Jaynes–Cummings–Hubbard model on the dice lattice at filling 1

Each site of the infinite dice lattice (a triangular array of A sites, with a B site in every triangle joined to its corners) holds any number of photons a, and one two-level atom with lowering operator σ, so that n = a†a + σ†σ counts excitations. An A site (1/3 of all) has 6 neighbours, and a B site has 3 neighbours.
H = −Σ_⟨ij⟩ K_ij + Σ u_i, with K_ij = a_i†a_j + h.c. and u = −12(a†σ + σ†a).
Bound e, the lowest energy per site at mean density ⟨n⟩ = 1.

Bounds and percentage ranges are rounded outwards (lower ends down, upper ends up). Gaps and other percentages come from the printed numbers.

Anderson's bound writes H as a sum of overlapping cluster Hamiltonians h, each at least its lowest level. A chemical potential handles the density: replacing u by v = u + 11.1n shifts e by 11.1. Each h conserves N = Σ n, so small N can be diagonalized (levels at or near the minimum are rounded down, to certified floors). For the tail of large N, h is bounded by a sum of one-site floors, since ±K_ij ≤ n_i + n_j, and a tangent to the lower polariton, −12√n, gives u ≥ −9 − 4n.
A bond, from A to B, has h = −K₁₂ + (1/6)v₁ + (1/3)v₂. For N = 0…5 the lowest levels are 0, −0.778, −1.1239, −0.888, −0.44, 0.134, and none is below 0.793 from there to N = 18. For whole n the floor is (11/60)n − 1.5 ≥ 0.18n − 1.5 on A and (41/30)n − 3 ≥ 0.18n − 3 on B, so h ≥ 0.18N − 4.5, which is at least −1.08 from N = 19 on. So e ≥ −11.1 + 2 × (−1.1239) ≥ −13.348.

Trial states bound e from above. The best Gutzwiller product of one-site states that was found has probabilities P(0), P(1), … ≈ 0.169, 0.569, 0.220, 0.038, 0.004, <0.001, … with |⟨a⟩| = 0.84 and |⟨σ⟩| = 0.43 on A, and 0.210, 0.661, 0.120, 0.009, <0.001, … with |⟨a⟩| = 0.68 and |⟨σ⟩| = 0.41 on B. From its unrounded amplitudes, on-site energy −10.5286 and hopping −2.283 give e ≤ −12.811. Products of clusters of 2 and 1 sites, holding 1/6 of the bonds, give −12.818. Those of 3 sites, holding 1/3 of the bonds, give −12.826.

In the table, a cluster's bonds first have equal weights within a class, each with its share of its ends. Then each u, n and bond gets its own weight. The chemical potential is optimized for every entry. Sectors up to the listed N are certified one by one, on symmetric states, which hold the lowest level by Perron–Frobenius. An asterisk means that the tail's floor is reached, so a higher N could do better. Gaps from the reweighted bounds to −12.826 are relative to T = 2.27, the size of the hopping energy in the cluster product.
clusters | sites | N ≤ | states in the largest sector | e ≥ (equal) | e ≥ (reweighted) | gap | seconds
bonds | 2 | 18 | 72 | −13.347* | −13.347* | 23% | 0.2
pairs of adjacent bonds | 3, 3 | 63 | 8002 | −13.159* | −13.118* | 13% | 18
4-rings | 4 | 38 | 38096 | −13.076* | −13.076* | 11% | 12

Thus −13.076 ≤ e ≤ −12.826, and the Gutzwiller bound is too high by 0.66% to 12% of T.

With the hopping scaled by s, using reweighted bonds:
s | e ≥ | Gutzwiller e ≤
1/4 | −12.102 | −12.000
1/2 | −12.386 | −12.011
3/4 | −12.805 | −12.305
5/4 | −13.956 (limited by the tail) | −13.426
3/2 | −14.655 (limited by the tail) | −14.108
2 | −16.793 (limited by the tail) | −15.594
As e is concave in s, the true hopping energy at s = 1 is at least (−14.655 + 12.826)/0.5 = −3.658 and at most (−12.826 + 12.102)/0.75 < −0.965.